Effective mass along ∇x from the ground state's density, in a hexagonal lattice with plane group p31m

In the infinite continuum, H = −∇² + (∇²√ρ)/√ρ has ground state √ρ, where

ρ = 1 − 0.2 C₁ − 0.08 C₂
C₁ = sin(2x − y) − sin(x − 2y) − sin(x + y)
C₂ = sin(3x − 2y) + sin(3x − y) − sin(2x − 3y) − sin(2x + y) − sin(x − 3y) − sin(x + 2y)

The coordinates are the phases of the reciprocal basis vectors, in which ∇² = ∂x² + ∂x∂y + ∂y². For small k along ∇x the lowest band is φ|k|². Bound φ = m/m*, which is also a mean-field condensate's superfluid fraction at this density.

Bounds are rounded outwards (lower ones down, upper ones up). Percentages come from the printed numbers.

For periodic u, the state √ρ exp(iκ(x + u)) has energy κ²J, where J = ⟨ρ|∇(x + u)|²⟩ is a mean over the cell. The best u is exact to order κ², so φ = min J. Subdividing the cell proves 0.27 ≤ ρ ≤ 1.73, so φ ≥ 0.27. By Cauchy–Schwarz, any conserved current also gives a lower bound. A uniform one gives φ ≥ 1/⟨1/ρ⟩ ≥ 0.89. At fixed x, ρ averages to 1, so no u(x) improves on φ ≤ 1.

Any u has a residual r = ∇·ρ∇(x + u), and correcting it would lower J by exactly ⟨r (−∇·ρ∇)⁻¹ r⟩. Replacing ρ there by its extremes puts the minimum between J − R/0.27 and J − R/1.73, where R = ⟨r (−∇²)⁻¹ r⟩. These 32 waves are needed, with −∇²f = tf:

wave | t | mean square
f₁ = cos(2x − y) − cos(x + y) | 3 | 1
f₂ = cos(3x − y) − cos(2x + y) | 7 | 1
f₃ = cos(3x − 2y) − cos(x + 2y) | 7 | 1
f₄ = cos(2x − 3y) − cos(x − 3y) | 7 | 1
f₅ = sin x | 1 | 1/2
f₆ = sin y + sin(x − y) | 1 | 1
f₇ = sin(2x − y) + sin(x + y) | 3 | 1
f₈ = sin 2x | 4 | 1/2
f₉ = sin 2y + sin(2x − 2y) | 4 | 1
f₁₀ = sin(3x − y) + sin(2x + y) | 7 | 1
f₁₁ = sin(3x − 2y) + sin(x + 2y) | 7 | 1
f₁₂ = sin(2x − 3y) − sin(x − 3y) | 7 | 1
f₁₃ = sin 3x | 9 | 1/2
f₁₄ = sin 3y + sin(3x − 3y) | 9 | 1
f₁₅ = sin(4x − 2y) + sin(2x + 2y) | 12 | 1
f₁₆ = sin(4x − y) + sin(3x + y) | 13 | 1
f₁₇ = sin(4x − 3y) + sin(x + 3y) | 13 | 1
f₁₈ = sin(3x − 4y) − sin(x − 4y) | 13 | 1
f₁₉ = sin 4x | 16 | 1/2
f₂₀ = sin 4y + sin(4x − 4y) | 16 | 1
f₂₁ = sin(5x − 2y) + sin(3x + 2y) | 19 | 1
f₂₂ = sin(5x − 3y) + sin(2x + 3y) | 19 | 1
f₂₃ = sin(3x − 5y) − sin(2x − 5y) | 19 | 1
f₂₄ = sin(5x − y) + sin(4x + y) | 21 | 1
f₂₅ = sin(5x − 4y) + sin(x + 4y) | 21 | 1
f₂₆ = sin(4x − 5y) − sin(x − 5y) | 21 | 1
f₂₇ = sin 5x | 25 | 1/2
f₂₈ = sin 5y + sin(5x − 5y) | 25 | 1
f₂₉ = sin(6x − 3y) + sin(3x + 3y) | 27 | 1
f₃₀ = sin(6x − 2y) + sin(4x + 2y) | 28 | 1
f₃₁ = sin(6x − 4y) + sin(2x + 4y) | 28 | 1
f₃₂ = sin(4x − 6y) − sin(2x − 6y) | 28 | 1

∇x·∇C₁ = 1.5 f₁ and ∇x·∇C₂ = 2.5 f₂ + 2 f₃ − 0.5 f₄. So u = 0 has r = −0.3 f₁ − 0.2 f₂ − 0.16 f₃ + 0.04 f₄ and R = 0.3²×1/3 + 0.2²×1/7 + 0.16²×1/7 + 0.04²×1/7 ≈ 0.03960, giving 0.853 ≤ φ ≤ 0.978, which gains nothing from below. Next vary u in f₁, f₂, f₃ and f₄.

−∇·(C₁∇f₁) = (3/4) f₇ − (9/2) f₁₃ − (9/4) f₁₄ + 3 f₁₅
−∇·(C₂∇f₁) = −(3/2) f₅ − (3/4) f₆ + (3/4) f₁₁ − (3/4) f₁₂ − (9/4) f₁₆ − (9/4) f₁₈ − 6 f₁₉ − 3 f₂₀ + (15/4) f₂₁ + (15/4) f₂₂
−∇·(C₁∇f₂) = −(5/2) f₅ + 2 f₉ + (11/4) f₁₀ − (17/4) f₁₇ − 10 f₁₉ + (23/4) f₂₁
−∇·(C₂∇f₂) = −(1/4) f₆ + (7/4) f₁₁ + (7/4) f₁₂ + 3 f₁₅ − 4 f₂₀ − (21/4) f₂₄ − (21/4) f₂₅ − (25/2) f₂₇ + (27/4) f₂₉ + 7 f₃₀
−∇·(C₁∇f₃) = −(5/4) f₆ + 4 f₈ + (11/4) f₁₂ − (17/4) f₁₆ − 5 f₂₀ + (23/4) f₂₂
−∇·(C₂∇f₃) = (1/4) f₆ + (3/4) f₇ + (7/4) f₁₀ − (7/4) f₁₂ − 8 f₁₉ − (21/4) f₂₄ − (21/4) f₂₆ − (25/4) f₂₈ + (27/4) f₂₉ + 7 f₃₁
−∇·(C₁∇f₄) = (5/4) f₆ + 2 f₉ − (11/4) f₁₁ − (17/4) f₁₈ + 5 f₂₀ − (23/4) f₂₃
−∇·(C₂∇f₄) = (1/2) f₅ + (3/4) f₇ − (7/4) f₁₀ + (7/4) f₁₁ − 3 f₁₅ − 4 f₂₀ + (21/4) f₂₅ − (21/4) f₂₆ + (25/4) f₂₈ − 7 f₃₂

With coefficients c₁, c₂, c₃ and c₄, J = 1 + 0.6 c₁ + 0.4 c₂ + 0.32 c₃ − 0.08 c₄ + 3 c₁² + 7 c₂² + 7 c₃² + 7 c₄². Near its minimum, u = −0.1 f₁ − 0.03 f₂ − 0.02 f₃ + 0.01 f₄ has J ≈ 0.9606 and
r = 0.01 f₂ − 0.02 f₃ − 0.03 f₄ + 0.0274 f₅ + 0.0137 f₆ − 0.0156 f₇ − 0.016 f₈ − 0.008 f₉ − 0.0207 f₁₀ − 0.0143 f₁₁ − 0.0064 f₁₂ + 0.09 f₁₃ + 0.045 f₁₄ − 0.0696 f₁₅ + 0.035 f₁₆ + 0.0255 f₁₇ + 0.0095 f₁₈ + 0.1208 f₁₉ + 0.0604 f₂₀ − 0.0645 f₂₁ − 0.053 f₂₂ − 0.0115 f₂₃ + 0.021 f₂₄ + 0.0168 f₂₅ + 0.0042 f₂₆ + 0.03 f₂₇ + 0.015 f₂₈ − 0.027 f₂₉ − 0.0168 f₃₀ − 0.0112 f₃₁ − 0.0056 f₃₂.
Then R ≈ 0.00338 (its largest parts being 13% from f₁₉, 13% from f₁₃ and 12% from f₁₅), so 0.948 ≤ φ ≤ 0.959. The best u has the symmetry of ∇x·∇ρ, and all such waves up to a cutoff give:

symmetrized waves in u | J ≤ | φ ≥ | φ ≤ | width/(1 − φ) | time
14 with t ≤ 7 | 0.9597 | 0.9503 | 0.9582 | 18% | 1 ms
34 with t ≤ 19 | 0.9570 | 0.9557 | 0.9568 | 2.5% | 1 ms
78 with t ≤ 43 | 0.956559 | 0.956442 | 0.956541 | 0.23% | 10 ms
175 with t ≤ 97 | 0.9565156 | 0.9565124 | 0.9565151 | 0.0062% | 8 ms
376 with t ≤ 211 | 0.95651432 | 0.95651429 | 0.95651432 | 6.9×10⁻⁵% | 16 ms

So 1.04546265 ≤ m*/m ≤ 1.04546269. Second order in ρ − 1 gives 1 − 0.03960, which is provably too high, by about 8.9% of 1 − φ.

Changing the modulation gives:

ρ | second order | certified φ
1 − 0.1 C₁ − 0.04 C₂ | 0.9901 | [0.9898, 0.9899]
1 − 0.08 C₂ | 0.9904 | [0.9902, 0.9903]
1 − 0.2 C₁ | 0.9700 | [0.9688, 0.9689]